Bazley's bounds for two particles on a 3-sphere, with Lorentzian repulsion

Two spin-½ fermions on the surface of a 3-sphere in ℝ⁴ have H = −½(∇₁² + ∇₂²) + V, with V = 5/(0.25 + r²) along the chord r, for unit radius. E is the lowest level of symmetry ³D°, whose states are functions of r times (x₁y₂ − x₂y₁)(z₁ + z₂) + (x₁z₂ − x₂z₁)(y₁ + y₂).

Bounds are rounded outwards (lower ones down, upper ones up). Gaps come from the printed numbers.

Write the state as f(r) times the free state with orbital momenta 1 and 2. On f, H = 11/2 + K + V, and means ⟨…⟩ have the weight r⁴(4 − r²)^(5/2) on [0, 2]. Here Krᵏ = ¼k(k + 10) rᵏ − k(k + 3) rᵏ⁻², so Kr² = −10 + 6r² and Kr⁴ = −28r² + 14r⁴. ⟨Krᵏ⟩ = 0 gives ⟨r²⟩ = 5/3, ⟨r⁴⟩ = 10/3, ⟨r⁶⟩ = 15/2, ⟨r⁸⟩ = 55/3 and ⟨r¹⁰⟩ = 143/3.

K has eigenfunctions f₀ = 1, f₁ = 1 − (3/5)r² and f₂ = 1 − (7/5)r² + (2/5)r⁴, at 0, 6 and 14, and ⟨f₁²⟩ = ⟨1 − (6/5)r² + (9/25)r⁴⟩ = 1 − 2 + 6/5 = 1/5 and ⟨f₂²⟩ = ⟨1 − (14/5)r² + (69/25)r⁴ − (28/25)r⁶ + (4/25)r⁸⟩ = 1 − 14/3 + 46/5 − 42/5 + 44/15 = 1/15. If P projects on the first n, Schwarz's inequality gives Bazley's V ≥ P(PV⁻¹P)⁻¹P. K plus this smaller operator is an n × n matrix with all other levels untouched, so its levels are lower bounds. V⁻¹ = (0.25 + r²)/5 needs
⟨f₀|0.25 + r²|f₀⟩ = ⟨1/4 + r²⟩ = 1/4 + 5/3 = 23/12
⟨f₀|0.25 + r²|f₁⟩ = ⟨1/4 + (17/20)r² − (3/5)r⁴⟩ = 1/4 + 17/12 − 2 = −1/3
⟨f₁|0.25 + r²|f₁⟩ = ⟨1/4 + (7/10)r² − (111/100)r⁴ + (9/25)r⁶⟩ = 1/4 + 7/6 − 37/10 + 27/10 = 5/12
⟨f₀|0.25 + r²|f₂⟩ = ⟨1/4 + (13/20)r² − (13/10)r⁴ + (2/5)r⁶⟩ = 1/4 + 13/12 − 13/3 + 3 = 0
⟨f₁|0.25 + r²|f₂⟩ = ⟨1/4 + (1/2)r² − (169/100)r⁴ + (59/50)r⁶ − (6/25)r⁸⟩ = 1/4 + 5/6 − 169/30 + 177/20 − 22/5 = −1/10
⟨f₂|0.25 + r²|f₂⟩ = ⟨1/4 + (3/10)r² − (211/100)r⁴ + (62/25)r⁶ − (27/25)r⁸ + (4/25)r¹⁰⟩ = 43/300.
Normalized, V⁻¹ ≈ [[0.3833, −0.1491, 0], [−0.1491, 0.4167, −0.1732], [0, −0.1732, 0.4300]], which is inverted before rounding.
n = 1 gives the level 5/(23/12) ≈ 2.609 < 6, so E − 11/2 ≥ 2.608.
For n = 2, inverting and adding K gives [[3.030, 1.084], [1.084, 8.788]], with lowest eigenvalue 5.909 − √(2.879² + 1.084²) ≈ 2.833 < 14, so E − 11/2 ≥ 2.832.
For n = 3, inverting and adding K gives [[3.1321, 1.3459, 0.5421], [1.3459, 9.4611, 1.3941], [0.5421, 1.3941, 16.8871]], with lowest eigenvalue 2.853 < 24, so E − 11/2 ≥ 2.853.

Rayleigh–Ritz in the same functions gives upper bounds. Here are the bounds on E − 11/2, with gaps relative to V's shift of this level, about 2.86.
n | lower | upper | gap
1 | 2.608 | 3.175 | 20%
2 | 2.832 | 2.867 | 1.2%
4 | 2.8565 | 2.8578 | 0.045%
8 | 2.8575684 | 2.8575769 | 0.00030%
16 | 2.8575763264 | 2.8575763281 | 5.9×10⁻⁸%
Inner projections and Rayleigh–Ritz on 12 powers of r, odd ones included (0.12 s), give 2.85757632783 ≤ E − 11/2 ≤ 2.85757632802. Altogether 8.35757632783 ≤ E ≤ 8.35757632802.